Ising star of four spins with a staggered mode

With Pauli matrices X, Y, Z, and no cut-off on the quanta, whose energy is the unit,
H = h + a†a + gV(a + a†), g = 0.2,
h = 0.25(X₁ + X₂ + X₃ + X₄) − 0.25(Z₁Z₂ + Z₁Z₃ + Z₁Z₄),
V = Z₁ − Z₂ − Z₃ − Z₄.
Enclose the lowest energy E.

Bounds are rounded outwards (lower ones down, upper ones up). Gaps come from the printed numbers.

h has the lowest level −1.1937. With |A|² = A†A, dropping |a + gV|² leaves h − 0.04V² ≥ −1.320, where
V² = 4 − 2(Z₁Z₂ + Z₁Z₃ + Z₁Z₄ − Z₂Z₃ − Z₂Z₄ − Z₃Z₄).
The bound ignores the commutators
C = [h, V] = −0.5i(Y₁ − Y₂ − Y₃ − Y₄),
D = [V, C] = −X₁ − X₂ − X₃ − X₄,
C†C = 1 − 0.5(Y₁Y₂ + Y₁Y₃ + Y₁Y₄ − Y₂Y₃ − Y₂Y₄ − Y₃Y₄).

Eigenstates have ⟨[H, Va]⟩ = ⟨(C − V)a − gV²⟩ = 0. Adding cg times this and its adjoint turns the square into |a + g(1 − c)V − gcC|², and leaves h − g²[(1 + c²)V² − c(1 − c)D + c²C†C]. Its lowest level, a lower bound on E for any c, is at least −1.311 at c = 0.1, −1.309 at 0.15, −1.308 at 0.2, −1.308 at 0.25 and −1.311 at 0.3 (near the best of eleven values tried, 6 ms in all). For c = 0.2 the operator is
h − 0.0416V² + 0.0064D − 0.0016C†C = −0.168 + 0.2436(X₁ + X₂ + X₃ + X₄) + 0.0008(Y₁Y₂ + Y₁Y₃ + Y₁Y₄ − Y₂Y₃ − Y₂Y₄ − Y₃Y₄) − 0.1668(Z₁Z₂ + Z₁Z₃ + Z₁Z₄) − 0.0832(Z₂Z₃ + Z₂Z₄ + Z₃Z₄).

The adiabatic bound works with the coordinate q = (a + a†)/2 instead. The zero-point energy of an oscillator of frequency κ gives a†a ≥ (1 − κ²)q² − (1 − κ)/2, and what is left can be minimized at each q. The lowest level of h + 0.4qV is concave in q, so it lies above its chords, and its slope is at most 1.6 in size. At q = 0, ±0.2, …, ±1 it is at least −1.194, −1.249, −1.36, −1.492, −1.637, −1.792. With κ = 0.6 the worst piece is −1.096 − 0.66q + 0.64q² − 0.2, at q ≈ 0.516, so E ≥ −1.467. A finer and wider grid gives −1.459 at κ = 0.65, and a coherent state at q = 0.25 gives E ≤ −1.210.

Ritz gives −1.272 with 1 quantum, −1.2826 with 2 and −1.2837845 with 4. From below, E ≥ x if every 16×16 pivot Fₙ = h + n − x − (n + 1)g²VFₙ₊₁⁻¹V is positive, where a completed square shows Fₙ ≥ n/2 for large n. With that and Ritz at 15 quanta, E is in [−1.2837924, −1.2837923] (20 ms). Relative to the shift from h's level (≈ 0.0901) the gaps are 40% (square), 27% (commutator) and 194% (adiabatic).

uncertified means | h | V² | D | C†C
lowest level at c = 0 | −1.18 | 3.48 | 3.17 | 1.15
at c = 0.2 | −1.18 | 3.50 | 3.13 | 1.14
Ritz state, with ⟨a†a⟩ ≈ 0.081 | −1.16 | 3.42 | 2.97 | 1.28

As g varies, with the lower bounds on the left:
g | square | commutator (c) | adiabatic (κ) | E | coherent state
0.05 | −1.201 | −1.201 (0.2) | −1.219 (0.96) | [−1.199, −1.198] | −1.193
0.1 | −1.224 | −1.220 (0.2) | −1.280 (0.88) | [−1.215, −1.214] | −1.193
0.15 | −1.262 | −1.255 (0.2) | −1.360 (0.75) | [−1.242, −1.241] | −1.193
0.2 | −1.320 | −1.308 (0.2) | −1.459 (0.65) | [−1.284, −1.283] | −1.210
0.3 | −1.528 | −1.504 (0.15) | −1.722 (0.4) | [−1.443, −1.442] | −1.352
0.4 | −2.101 | −2.089 (0.05) | −2.434 (0.1) | [−2.005, −2.004] | −1.959